A Landau-level droplet of six bosons at L = 27 with V₀ and V₂ repulsion: bounds from smaller clusters

Six bosons in the plane are restricted to one Landau level, with orbitals of angular momentum 0, 1, 2, … and total angular momentum L = 27, which leaves 811 states. A pair of relative angular momentum m (even) has the energy V_m = 1 at m = 0, 0.25 at m = 2 and 0 beyond. Bound the least interaction energy E.

Bounds are rounded outwards (lower ones down, upper ones up), the certificate's constant down, and the first term of each S(x) up. Gaps come from the printed numbers.

The energy is Σ V_m n_m, where n_m ≥ 0 is the mean number of pairs with that m, so conditions on the n_m bound it from below. The m of the 15 pairs sum to 6/2 times the part of L that isn't in the centre of mass, so Σ m n_m ≤ 6·27/2 = 81, a mean m ≤ 27/5. That allows n₄ = 15, so it gives only E ≥ 0.

The guiding-centre structure factor at wave number √x is a mean square. Averaged over directions, that says S(x) = 3 exp(x/2) + Σ n_m L_m(x) ≥ 0, with Laguerre's L_m. With the first term rounded up, that optimum has S(0.8) ≈ 4.48 + 15·(−0.604) ≈ −4.6. Imposing it at 19 points up to x = 5 gives 0.92, at n₂ ≈ 3.71, n₄ ≈ 7.41, n₁₀ ≈ 1.30 and n₁₂ ≈ 2.58 (rounded afterwards). The rounded certificate is V_m ≥ 0.4502 − 0.0479 m + 0.152 L_m(0.7) + 0.29 L_m(0.8) for m = 0, 2, …, 26, so E ≥ 15·0.4502 − 0.0479·81 − 0.152·4.26 − 0.29·4.48 ≥ 0.92.

Clusters give another bound. Let e_k(M) be the least energy of k particles with angular momentum M. Any k of the six have the same energy per pair as the whole, and a mean internal M ≤ 27(k − 1)/5, so the lower convex hull of e_k over all M ≤ 27 bounds that energy. Only M near the mean are listed, but the hull also takes in the others, bounded by diagonalization or by the hull for k − 1.
k = 3, mean M ≤ 54/5: for M = 6 to 15, e₃ ≥ 0.4367, 0.4367, 0.4367, 0.104, 0.104, 0.104, 0, 0, 0, 0. The hull rests on M = 9 and 12, so E ≥ (15/3)·[(2/5)·0.104 + (3/5)·0] ≥ 0.20.
k = 4, mean M ≤ 81/5: for M = 12 to 21, e₄ ≥ 0.6725, 0.6725, 0.6315, 0.5644, 0.2847, 0.2847, 0.2756, 0.2756, 0.0798, 0.0798. The hull rests on M = 16 and 20, so E ≥ (15/6)·[(19/20)·0.2847 + (1/20)·0.0798] ≥ 0.68.
k = 5, mean M ≤ 108/5: for M = 17 to 26, e₅ ≥ 1.6519, 1.5082, 1.4461, 0.9309, 0.9309, 0.883, 0.8146, 0.6704, 0.5354, 0.5354. The hull rests on M = 20 and 25, so E ≥ (15/10)·[(17/25)·0.9309 + (8/25)·0.5354] ≥ 1.20.

From above, the best single configuration, in the orbitals 0² 3¹ 8³ (exponents are occupations), has n₀, n₂, …, n₁₄ ≈ 2.62, 3.56, 4.24, 1.75, 0.34, 1.33, 0.25, 0.31 and, from all its unrounded n_m, E ≤ 3.51. Diagonalization gives 1.02, 3.27, 5.03, 1.73, 1.30, 0.82, 0.71, 0.69 and E ≤ 1.85.
bound | largest matrix | E ≥ | gap/1.85 | time
pairs | 1 | 0.00 | 100% | –
pairs and S(x) | 1 | 0.92 | 50% | 20 ms
k = 3 | 27 | 0.20 | 89% | 10 ms
k = 4 | 120 | 0.68 | 63% | 30 ms
k = 5 | 480 | 1.20 | 35% | 0.2 s

For L = 24 to 29, the best of these methods, rerun at each L, put E in [1.59, 2.09], [1.39, 1.91], [1.30, 1.91], [1.20, 1.85], [1.11, 1.77], [1.01, 1.67].